Classical spins with Kitaev and off-diagonal terms on the diamond lattice, with J₁, J₂, K₂ and Γ₂

The infinite diamond lattice has sites (0,0,0), (1,1,1), repeated with periods (2,2,0), (2,0,2) and (0,2,2), with metric R² = x² + y² + z². Each site has a classical unit vector S in three dimensions, and each pair of class 1 has the energy J₁ S·S′ and each pair of class 2 has the energy J₂ S·S′ + K₂ S_γS′_γ − Γ₂ n_αn_β(S_αS′_β + S_βS′_α). For the separation (x, y, z) from S to S′, n is the shortest integer vector along it, γ is the axis on which n vanishes, and α, β are the axes on which n is not zero.

class | R² | example | pairs per site
1 | 3 | (0,0,0) to (1,1,1) | 2
2 | 8 | (0,0,0) to (2,2,0) | 6

Bound the ground-state energy per site, E₀, for (J₁, J₂, K₂, Γ₂) = (−2, −1, 2, 3), (1, 3, −2, −2), (−6, −2, 3, −3) and (−2, 1, −1, 1).

Decimal bounds are rounded outwards (lower ones down, upper ones up). Gaps come from the printed bounds.

The Luttinger–Tisza method relaxes |S| = 1 on every site to ⟨|S|²⟩ = 1 on average. The energy is then a quadratic form in Fourier modes, so E₀ ≥ min λ(k), where λ is the lowest eigenvalue of Λ = ½ Σ M e^(ik·r), summed over the separations r from one sublattice to another, with M the matrix of a bond S·MS′. Here k·r = ux + vy + wz, and the sublattices are those of (0,0,0) and (1,1,1). The nonzero upper entries are
Λ(1x,1x) = Λ(2x,2x) = 2J₂(cos 2u cos 2v + cos 2u cos 2w + cos 2v cos 2w) + 2K₂ cos 2v cos 2w
Λ(1x,1y) = Λ(2x,2y) = 2Γ₂ sin 2u sin 2v
Λ(1x,1z) = Λ(2x,2z) = 2Γ₂ sin 2u sin 2w
Λ(1x,2x) = Λ(1y,2y) = Λ(1z,2z) = 2J₁(cos u cos v cos w − i sin u sin v sin w)
Λ(1y,1y) = Λ(2y,2y) = 2J₂(cos 2u cos 2v + cos 2u cos 2w + cos 2v cos 2w) + 2K₂ cos 2u cos 2w
Λ(1y,1z) = Λ(2y,2z) = 2Γ₂ sin 2v sin 2w
Λ(1z,1z) = Λ(2z,2z) = 2J₂(cos 2u cos 2v + cos 2u cos 2w + cos 2v cos 2w) + 2K₂ cos 2u cos 2v

Symmetric points of the zone, with some exact eigenvalues, are:
k₁ = (0°, 0°, 0°): 6J₂ + 2K₂ − 2J₁ (×3), 2J₁ + 6J₂ + 2K₂ (×3)
k₂ = (90°, 0°, 0°): −2J₂ − 2K₂ (×4), 2K₂ − 2J₂ (×2)
k₃ = (90°, 45°, 0°): −2J₂ − 2K₂ (×2), −2J₂ (×4)
k₄ = (45°, 45°, 45°): −J₁ − 2Γ₂ (×2), J₁ − 2Γ₂ (×2), 4Γ₂ − J₁, J₁ + 4Γ₂

For (−2, −1, 2, 3), the largest singular value of M is 2 in class 1 and 4 in class 2, so term by term E₀ ≥ −2·2 − 6·4 = −28.
In floating point, λ = −6, −2, −2, −8 at the symmetric points. The least found is −33/4, at k = (37.8°, 37.8°, 0°). A grid of N steps along each reciprocal period misses at most B(2π/N)²/8, where B sums bounds on Λ's second derivatives in those phases. With B = 117/4, the grids N = 8, 64, 8192 (refined only where needed, in interval arithmetic) have the least λ = −8.1371, −8.2493, −33/4, and so prove E₀ ≥ −10.4, −8.285, −8.2501, in 9 s. The eigenvector there is linearly polarized.
Collinear spins with periods (2,0,2), (0,2,2), (2,2,−4), pointing along [0,−1,−1] at (0,0,0), (1,1,1); [0,1,1] at (4,0,0), (5,1,1), have energies per site, coupling by coupling, of (−2, 0, 0, −6) and E = −8. So −8.2501 ≤ E₀ ≤ −8. Relative to the size of the upper bound, the gaps were 250% (terms) and 3.1% (Luttinger–Tisza).

For (1, 3, −2, −2), the largest singular value of M is 1 in class 1 and 5 in class 2, so term by term E₀ ≥ −2·1 − 6·5 = −32.
Here λ = 12, −10, −6, −9 at the symmetric points. The least found is −10.0417, at k = (87.6°, 0°, 0°). With B = 273/8, the grids N = 8, 64, 8192 have the least λ = −10, −10.0404, −10.04167, and so prove E₀ ≥ −12.7, −10.082, −10.0417, in 2 s. The eigenvector there is linearly polarized.
Collinear spins with periods (2,0,2), (2,0,−2), (0,4,0), pointing along [0,1,0] at (0,0,0), (1,1,1); [0,−1,0] at (2,2,0), (3,3,1), have energies (0, −6, −4, 0) and E = −10. So −10.0417 ≤ E₀ ≤ −10. The gaps were 220% (terms) and 0.42% (Luttinger–Tisza).

For (−6, −2, 3, −3), the largest singular value of M is 6 in class 1 and 5 in class 2, so term by term E₀ ≥ −2·6 − 6·5 = −42.
Here λ = −18, −2, −2, −18 at the symmetric points. The least found is −37/2, at k = (24.9°, 24.9°, 24.9°). With B = 159/4, the grids N = 8, 64, 8192 have the least λ = −18.4868, −18.4996, −37/2, and so prove E₀ ≥ −21.6, −18.548, −18.5001, in 4 s. The eigenvector there is linearly polarized.
Coplanar spins, optimized in the 8-site cell with periods (2,0,2), (0,2,2), (4,6,−6) (directions not listed), have energies (−10.80398, −9.35427, 4.67713, −2.61376) and E ≤ −18.0948. So −18.5001 ≤ E₀ ≤ −18.0948. The gaps were 132% (terms) and 2.2% (Luttinger–Tisza).

For (−2, 1, −1, 1), the largest singular value of M is 2 in class 1 and 2 in class 2, so term by term E₀ ≥ −2·2 − 6·2 = −16.
Here λ = 0, −4, −2, −4 at the symmetric points. The least found is −9/2, at k = (75.5°, 0°, 0°). With B = 57/4, the grids N = 8, 64, 8192 have the least λ = −4.3592, −4.4996, −9/2, and so prove E₀ ≥ −5.46, −4.517, −4.5001, in 3 s. The eigenvector there is linearly polarized.
Collinear spins with periods (2,0,2), (2,0,−2), (0,4,0), pointing along [0,1,0] at (0,0,0), (3,3,1); [0,−1,0] at (1,1,1), (2,2,0), have energies (0, −2, −2, 0) and E = −4. So −4.5001 ≤ E₀ ≤ −4. The gaps were 300% (terms) and 13% (Luttinger–Tisza).